Free energy of a three-state model with exclusions on the square lattice

Each site of the infinite square lattice is in one of the states a, b, c. Nearest neighbours may not form the pairs ac or bb, in either order. The states have activities (1, 1, 2). Bound κ = lim Z^(1/N), where Z sums these weights on a rectangle of N sites with free boundaries. The free energy per site is −kT ln κ.

Bounds are rounded outwards (lower ones down, upper ones up). Gaps and percentages come from the printed numbers.

Let λₙ and μₙ be the growth factors of Z per row on an open strip and on a cylinder, with rows of n sites. Building Z column by column instead uses a matrix S that is symmetric, because the weights are mirror symmetric. Rayleigh's principle for S, with half of a strip as trial vector, gives κ^(n−m) ≥ λₙ/λₘ for odd m < n, and tr Sⁿ gives κⁿ ≤ μₙ for even n (Calkin–Wilf).

Each growth factor is the top eigenvalue of a transfer matrix T. Rows equivalent under spatial symmetry form one class. Entry (i, j) sums the weights of all rows of class j that can follow one of class i. Rows that are forbidden, or that nothing can follow, are left out.

Strip of 1, on a, b, c: T = [1 1 0; 1 0 2; 0 1 2] has the characteristic factor x³ − 3x² − x + 4, so λ₁ ≈ 2.8608.
Strip of 2, on aa, ab, bc, cc: T = [1 2 0 0; 1 1 2 0; 0 1 2 4; 0 0 4 4] has the characteristic factor x³ − 8x² + x + 32, so λ₂ ≈ 7.2540. Closing it changes nothing, so μ₂ = λ₂.
Strip of 3, on aaa, aab, aba, abc, bab, bcb, bcc, cbc, ccc: T = [1 2 1 0 1 0 0 0 0; 1 1 1 2 0 0 0 0 0; 1 2 0 0 1 2 0 0 0; 0 1 0 0 1 2 4 0 0; 1 0 1 4 0 0 0 4 0; 0 0 1 4 0 0 0 4 8; 0 0 0 2 0 0 4 4 8; 0 0 0 0 1 2 8 0 8; 0 0 0 0 0 2 8 4 8] maps (5, 8, 20, 59, 55, 154, 186, 196, 235) to (96, 151, 384, 1115, 1045, 2920, 3526, 3731, 4460), so 151/8 ≤ λ₃ ≤ 384/20. Numerically, λ₃ ≈ 18.980.
Cylinder of 3, on aaa, aab, bcc, ccc: T = [1 3 0 0; 1 2 0 0; 0 0 8 8; 0 0 12 8] has the characteristic factor x² − 16x − 32, so μ₃ = 8 + 4√6 ≈ 17.798.
Strip of 4, on aaaa, aaab, aaba, aabc, abab, abcb, abcc, baab, babc, bcbc, bccb, bccc, cbcc, cccc: T = [1 2 2 0 2 0 0 1 0 0 0 0 0 0; 1 1 2 2 1 0 0 0 2 0 0 0 0 0; 1 2 1 0 1 2 0 1 0 0 0 0 0 0; 0 1 0 0 1 2 4 1 0 0 0 0 0 0; 1 1 1 2 1 2 0 0 2 4 0 0 0 0; 0 0 1 2 1 2 0 0 2 4 0 8 0 0; 0 0 0 2 0 0 0 0 2 4 4 8 0 0; 1 0 2 4 0 0 0 0 0 0 0 0 0 0; 0 1 0 0 1 2 4 0 2 4 0 0 8 0; 0 0 0 0 1 2 4 0 2 4 0 8 8 16; 0 0 0 0 0 0 8 0 0 0 0 0 16 16; 0 0 0 0 0 2 4 0 0 4 0 8 16 16; 0 0 0 0 0 0 0 0 2 4 4 16 8 16; 0 0 0 0 0 0 0 0 0 8 4 16 16 16], so λ₄ ≈ 49.779.
Cylinder of 4, on aaaa, aaab, abab, abcb, bcbc, bccc, cccc: T = [1 4 2 0 0 0 0; 1 3 1 2 0 0 0; 1 2 1 4 4 0 0; 0 1 1 4 4 8 0; 0 0 1 4 4 16 16; 0 0 0 2 4 24 16; 0 0 0 0 8 32 16], so μ₄ ≈ 47.558.

Each eigenvalue lies between a Rayleigh quotient and the largest ratio (Tv)ᵢ/vᵢ of a positive vector (Collatz–Wielandt), and what follows uses those enclosures unrounded, or the exact values. The table takes the best m, and gives the least gap so far in ln κ over the estimated entropy, Δ ≈ 0.394 per site.
n | m | κ ≥ | κ ≤ | gap/Δ | time
2 | 1 | 2.5356 | 2.6934 | 15% | <0.01 s
3 | 1 | 2.5757 | – | 11% | <0.01 s
4 | 3 | 2.6227 | 2.6261 | 0.33% | <0.01 s
5 | 3 | 2.6230 | – | 0.30% | <0.01 s
6 | 5 | 2.62338 | 2.62356 | 0.017% | 0.01 s
7 | 5 | 2.62338 | – | 0.017% | <0.01 s
8 | 7 | 2.623390 | 2.623404 | 0.0014% | 0.05 s
9 | 7 | 2.623390 | – | 0.0014% | 0.05 s
10 | 9 | 2.6233909 | 2.6233921 | 0.00012% | 0.8 s
11 | 9 | 2.6233909 | – | 0.00012% | 0.9 s
12 | 11 | 2.62339090 | 2.62339102 | 1.2×10⁻⁵% | 13 s

Parity matters here: μ₃^(1/3) = 2.611 is below κ. In ln κ, the row n = 4 lies 0.067% of Δ below the best lower bound and 0.26% above the best upper one, whereas the naive λ₄^(1/4) = 2.656 lies 3.1% above the upper.

Altogether 0.964467717 ≤ ln κ ≤ 0.964467764. Averaging each interaction independently, like Pauling, gives κ ≈ 4 × (11/16)² = 1.8906, whose logarithm lies 83% of Δ below the lower bound.